(s + d)⊗h pseudo-Jahn–Teller model: lowest level of a sector

A level |s⟩ (σz = −1) and five degenerate levels |i⟩ (σz = +1) are mixed by five degenerate vibrations aᵢ. Their number of quanta, N = Σaᵢ†aᵢ, has no cut-off, and in units of one quantum
H = N + 1.5σz + 0.2Σᵢ(|s⟩⟨i| + |i⟩⟨s|)(aᵢ + aᵢ†).
Enclose the lowest energy E among the states that H connects to |s⟩ with no quanta.

Bounds and percentage ranges, which may include a small safety margin, are rounded outwards (lower ends down, upper ends up). Gaps, misses and percentage errors come from the printed numbers.

Rotations and reflections leave one state for each N: (Σaᵢ†²)ʲ on the starting state for N = 2j, and Σaᵢ†|i⟩⟨s| on that for N = 2j+1. Raising an |s⟩ state gives Σaᵢaᵢ† = N + 5 as the squared norm, and lowering it gives N. In this chain d(n) = ⟨n|H|n⟩ and β(n) = ⟨n−1|H|n⟩², counting sites from 0.
d(2j) = 2j − 1.5, β(2j) = 0.04(2j).
d(2j+1) = (2j+1) + 1.5 = 2j + 2.5, β(2j+1) = 0.04(2j+5).
Thus d = −1.5, 2.5, 0.5, 4.5, 2.5, 6.5, 4.5, 8.5, … and β = 0, 0.2, 0.08, 0.28, 0.16, 0.36, 0.24, 0.44, ….

For any weight q > 0, a link can lower the energy by at most qψ(n)² + (β/q)ψ(n−1)², by a completed square. So H ≥ diag R, with R(n) = d(n) − q(n) − β(n+1)/q(n+1) and q(0) = 0. The weights q(2j) = 0.8(2j) and q(2j+1) = 0.8(2j+5) give
R(2j) = 2j − 1.5 − 0.8(2j) − 0.05 = 0.4j − 1.55,
R(2j+1) = 2j + 2.5 − 0.8(2j+5) − 0.05 = 0.4j − 1.55.
So R = −1.55, −1.55, −1.15, −1.15, −0.75, … and E ≥ R(0) = −1.55.

Now keep sites 0 to 3 exact. Beyond site 3, R(n) ≥ R(4) = −0.75 ≥ x = −1.55, so there the pivots of H − x, eliminated inwards by p(n) = d(n) − x − β(n+1)/p(n+1), are at least q(n). From q(4) = 3.2, rounding down:
p(3): 6.05 − 0.16/3.2 → 6
p(2): 2.05 − 0.28/6 → 2.0033
p(1): 4.05 − 0.08/2.0033 → 4.01
p(0): 0.05 − 0.2/4.01 → 0.0001
All are positive, so E ≥ −1.55. The state ψ = (100, −11, 2) has Σψ² = 10125 and Σdψ² = −15000 + 302.5 + 2 = −14695.5, and the links subtract 2(1100√0.2 + 22√0.08) ≥ 996.3, so ⟨H⟩ ≤ (−14695.5 − 996.3)/10125 ≤ −1.5498.

The coupling lowers the level by S = d(0) − E ≈ 0.0499. Each row is a separate certificate, whose pivots keep more digits than the worked ones.
last site kept | lower (pivots) | upper (chain cut there) | gap/S | time
1 | −1.55001 | −1.54939 | 0.012 | 3 ms
2 | −1.549877 | −1.549864 | 2.6e-4 | 3 ms
3 | −1.549876057 | −1.549875962 | 1.9e-6 | 3 ms

The bound −1.55 misses by 0.25% of S, of which 80% is ⟨R⟩ − R(0) and 20% the dropped squares. Uncertified, ⟨N⟩ ≈ 0.0128 and ⟨σz⟩ ≈ −0.975.

Second-order perturbation theory about site 0 gives −1.5 − 0.2/4 ≈ −1.550000, which is too low by 0.25% of S. Fourth order adds (0.2/4²)(0.2/4 − 0.08/2) ≈ 0.000125, and the sum, −1.549875, is too high by 0.0019% to 0.0022% of S.

With the couplings scaled by λ, new round weights, and the miss and S taken from each row's upper bound:
λ | bound from the least R | E | its miss/S
0.25 | −1.503125000 | [−1.503124514, −1.503124509] | 0.016%
0.5 | −1.51250000 | [−1.51249221, −1.51249220] | 0.062%
1.5 | −1.612500 | [−1.611879, −1.611878] | 0.56%
2 | −1.70000 | [−1.69807, −1.69806] | 0.98%
3 | −1.95000 | [−1.94061, −1.94060] | 2.1%